Weighted clusters for the spin-1/2 Heisenberg model in a field on the triangle-decorated hexagonal close-packed lattice, J = (1, 1, 1, 1), h = 0.8

Spins 1/2 sit on the infinite hexagonal close-packed lattice with an extra site joined to both ends of every bond. Its 3D cell has 14 sites (A1, A2, B1 to B6, C1 to C6), and A1(1,0,0) is A1 shifted by (1,0,0) cells. Each cell's 36 bonds form four symmetry classes:
class 1, J₁ = 1: A1–A1(1,0,0), A1–A1(0,1,0), A1–A1(1,1,0), A2–A2(1,0,0), A2–A2(0,1,0), A2–A2(1,1,0) (original bonds, making sheets)
class 2, J₂ = 1: A1–B1, A1–B1(1,1,0), A1–B5, A1–B5(1,0,0), A1–B6, A1–B6(0,−1,0), A2–B2, A2–B2(0,−1,0), A2–B3, A2–B3(−1,0,0), A2–B4, A2–B4(−1,−1,0) (making sheets)
class 3, J₃ = 1: A1–A2, A1–A2(−1,0,0), A1–A2(0,1,0), A1–A2(0,0,−1), A1–A2(−1,0,−1), A1–A2(0,1,−1) (original bonds, making a connected net)
class 4, J₄ = 1: A1–C1(−1,0,−1), A1–C2, A1–C3(0,1,−1), A1–C4(0,0,−1), A1–C5(−1,0,0), A1–C6, A2–C1, A2–C2(0,−1,0), A2–C3, A2–C4, A2–C5, A2–C6 (making a connected net)
H = Σ J Sᵢ·Sⱼ − h Σ Sᶻᵢ counts each bond once, with h = 0.8 and ħ = 1. Bound the ground-state energy per site, e.

Bounds are rounded outwards (lower ones down, upper ones up), and the levels in the term-by-term sum down. Unless stated otherwise, gaps and percentages come from the printed numbers.

Let c₁, c₂, c₃, c₄ be the means of ⟨S·S⟩ over each class and m(A), m(B), m(C) those of ⟨Sᶻ⟩ over each letter's sites. Then e = (3/7)c₁ + (6/7)c₂ + (3/7)c₃ + (6/7)c₄ − (4/35)m(A) − (12/35)m(B) − (12/35)m(C). Let each bond take the field (1/30)|J| from an A site, 0.4 |J| from a B site and 0.4 |J| from a C site. One bond splits by its total Sᶻ, with levels −0.75, 0.25, 13/60, 17/60 in classes 1 and 3; −0.25 ± √(0.5² + (11/60)²), 1/30, 7/15 in classes 2 and 4. Term by term, e ≥ −(6/7) × 0.75 − (12/7) × 0.7826 > −1.9845.

Any state bounds e from above. These repeat a unit along the given cell vectors, perhaps with commuting or disjoint gates on top, so that interval arithmetic can evaluate them on the infinite lattice.
optimized unit | repeated by | e ≤
28 unentangled spins | (1,2,0) (1,0,0) (0,0,1) | −0.5662
28 spins with 72 commuting gates exp(−iθSᶻSᶻ), one a bond, in local axes | (1,2,0) (1,0,0) (0,0,1) | −0.6482
one 14-site cluster | (1,0,0) (0,1,0) (0,0,1) | −0.6157
one 14-site cluster joined by two 4-site gates | (1,0,0) (0,1,0) (0,0,1) | −0.6396

For Anderson's cluster bound, spread one cell's total couplings, 6 for c₁, 12 for c₂, 6 for c₃, 12 for c₄, −1.6 for m(A), −4.8 for m(B) and −4.8 for m(C), over the matching terms in a cluster, to make an operator W. Averaged over its symmetry copies, ⟨W⟩ = 14e in the ground state, so e ≥ λ/14 for its lowest eigenvalue λ. The weights can be tuned, and other terms added with weights that cancel over equivalent places, since neither changes that average. These are five of 37 clusters tried with tuned weights, each the best trade-off of bound and simplicity in its size range, except III, picked as a weaker contrast:
I, a class-4 bond with six of its 23 neighbours: A1, C1(−1,0,−1), A2(−1,0,−1), C5(−1,0,0), A1(−1,0,0), A1(−1,−1,0), B1, B5
II, a tetrahedron with six of its 67 neighbours: A1, A2, A2(−1,0,0), A2(0,1,0), C2, C6, C5(−1,0,0), B2, B3(−1,0,0), B4(−1,0,0)
III, B1 with its two neighbours and seven further sites: B1, A1, A1(−1,−1,0), A1(−1,0,0), A2(−1,0,0), A2(−1,0,−1), C5(−1,0,0), C1(−1,0,−1), C2(−1,−1,0), C3(−1,0,−1)
IV, B1 with its two neighbours and nine further sites: B1, A1, A1(−1,−1,0), A1(−1,0,0), A2(−1,0,0), A2(−1,0,−1), B5, B6(−1,−1,0), C5(−1,0,0), C1(−1,0,−1), C2(−1,−1,0), C3(−1,0,−1)
V, a class-1 triangle with eleven of its 56 neighbours: A1, A1(1,0,0), A1(0,−1,0), A2, A2(0,0,−1), B1(1,0,0), B5(1,0,0), B6(0,−1,0), C5, C6, C1(0,0,−1), C2(0,−1,0), C3(0,0,−1), C4(0,0,−1)

The table has certified lower bounds on e, with the number of free weights in brackets. The gap is from a row's best bound to the best trial state's energy, relative to that energy's magnitude, 0.6482.
cluster | sites | bonds by class | equal weights | tuned weights | added pair terms | added three-site terms | gap | seconds
I | 8 | 3+4+3+3 | −0.9148 | −0.7869 (8) | −0.7806 (22) | −0.7689 (62) | 19% | 2
II | 10 | 3+6+3+6 | −0.7646 | −0.7646 (2) | −0.7646 (4) | −0.7646 (5) | 18% | 1
III | 10 | 3+2+6+8 | −0.9845 | −0.7794 (5) | −0.7772 (13) | −0.7713 (38) | 19% | 2
IV | 12 | 3+6+6+8 | −0.8109 | −0.7580 (8) | −0.7571 (28) | −0.7543 (129) | 16% | 19
V | 14 | 3+6+6+12 | −0.7578 | −0.7538 (2) | −0.7538 (4) | not run | 16% | 7
On V, tuned weights close 3.6% of the gap from −0.7578 and added pair terms none.

Number the sites of IV from 1 to 12. Each row's terms share its weight evenly.
for | terms | equal weight | mean in a ground state of that W | tuned weight
c₁ | 2–3 | 2 | 0.103 | 2.78
c₁ | 2–4, 3–4 | 4 | −0.245 | 3.22
c₂ | 1–2, 1–3 | 4 | −0.317 | 4.73
c₂ | 2–7, 3–8 | 4 | −0.390 | 4.13
c₂ | 4–7, 4–8 | 4 | 0.068 | 3.14
c₃ | 2–5, 2–6, 3–5, 3–6 | 4 | 0.129 | 5.58
c₃ | 4–5, 4–6 | 2 | −0.373 | 0.42
c₄ | 2–9, 2–10, 3–11, 3–12 | 6 | −0.300 | 6.91
c₄ | 5–9, 5–11, 6–10, 6–12 | 6 | −0.387 | 5.09
m(A) | 2, 3 | −0.64 | −0.313 | −0.9
m(A) | 4 | −0.32 | 0.234 | −0.32
m(A) | 5, 6 | −0.64 | −0.236 | −0.38
m(B) | 1 | −1.6 | 0.438 | −1.41
m(B) | 7, 8 | −3.2 | 0.424 | −3.39
m(C) | 9, 10, 11, 12 | −4.8 | 0.394 | −4.8
Equal weights let c₂ be −0.390 on 2–7 but 0.068 on the equivalent 4–7. Tuning gives these two terms the weights 2.1 and 1.6, and both means become −0.322 in a mixture of the tuned W's lowest states. For total Sᶻ = 0, 1, 2, 3, 4, W's lowest levels are −8.8618, −10.6100, −10.6134, −10.3119, −9.8431, and no other sector goes below the least of them. With these rounded weights, interval Cholesky factorization proves W ≥ −10.6134, so e ≥ −0.7581. The table's −0.7580 comes from a separate certificate, with the weights tuned to seven decimals.

That optimum still tells apart operators that the lattice makes equivalent. Added terms equalize the sets (a) and (b) in turn, each the best of up to four tried, using two of the 20 further free weights.
set | added terms | mean just before its turn | weight
(a) | SˣSˣ + SʸSʸ on 2–11, 2–12, 3–9, 3–10 | 0.040 | 0.442
(a) | SˣSˣ + SʸSʸ on 4–9, 4–10, 4–11, 4–12 | 0.025 | −0.442
(b) | Sᶻ₂Sᶻ₁₁, Sᶻ₂Sᶻ₁₂, Sᶻ₃Sᶻ₉, Sᶻ₃Sᶻ₁₀ | −0.093 | 1.3
(b) | Sᶻ₄Sᶻ₉, Sᶻ₄Sᶻ₁₀, Sᶻ₄Sᶻ₁₁, Sᶻ₄Sᶻ₁₂ | −0.097 | −1.3
The 15 earlier weights are now 2.993, 3.007, 4.669, 4.179, 3.152, 5.765, 0.235, 6.9, 5.1, −1.259, 0.027, −0.368, −1.286, −3.514, −4.8. With this rounding, W ≥ −10.6059, so e ≥ −0.7576, a gain of 0.0005. With unrounded weights, the two steps bring 44% and 56% of the gain. The table's −0.7571 comes from a separate certificate, with all 28 free weights tuned to seven decimals.

The best lower bound is the table's entry for V with tuned weights, whose certificate isn't printed. So −0.7538 ≤ e ≤ −0.6482, which is 0.0820 to 0.1876 below the unentangled state's −0.5662.
uncertified mean | optimum of cluster V | best trial state | difference × coefficient in e
c₁ | 0.0478 | 0.1079 | 0.0258
c₂ | −0.3287 | −0.2679 | 0.0521
c₃ | 0.0561 | 0.1079 | 0.0222
c₄ | −0.3274 | −0.2679 | 0.0510
m(A) | −0.2659 | −0.3161 | 0.0057
m(B) | 0.3905 | 0.4632 | −0.0249
m(C) | 0.3864 | 0.4632 | −0.0263
The last column adds up to 0.1056, which is cluster V's gap.

Retuning cluster IV, without added terms, at other values of h gives these bounds, beside some of its uncertified means:
h | e ≥ | m(A) | m(B) | m(C)
0.2 | −0.5854 | −0.20 | 0.36 | 0.35
0.4 | −0.6415 | −0.22 | 0.37 | 0.37
0.6 | −0.6991 | −0.24 | 0.38 | 0.38
1 | −0.8188 | −0.21 | 0.41 | 0.41
1.2 | −0.8857 | −0.20 | 0.43 | 0.43
1.6 | −1.0234 | −0.18 | 0.45 | 0.45
Used as a trial state at another h, the original ground state has energy e + (−(1/7)m(A) − (3/7)m(B) − (3/7)m(C))(h − 0.8), which can't be below that row's bound. Since e ≤ −0.6482, h = 1.6 gives (1/7)m(A) + (3/7)m(B) + (3/7)m(C) ≤ (−1.0234 + 0.6482)/(−0.8) ≤ 0.469 and h = 0.2 gives (1/7)m(A) + (3/7)m(B) + (3/7)m(C) ≥ (−0.5854 + 0.6482)/0.6 ≥ 0.104.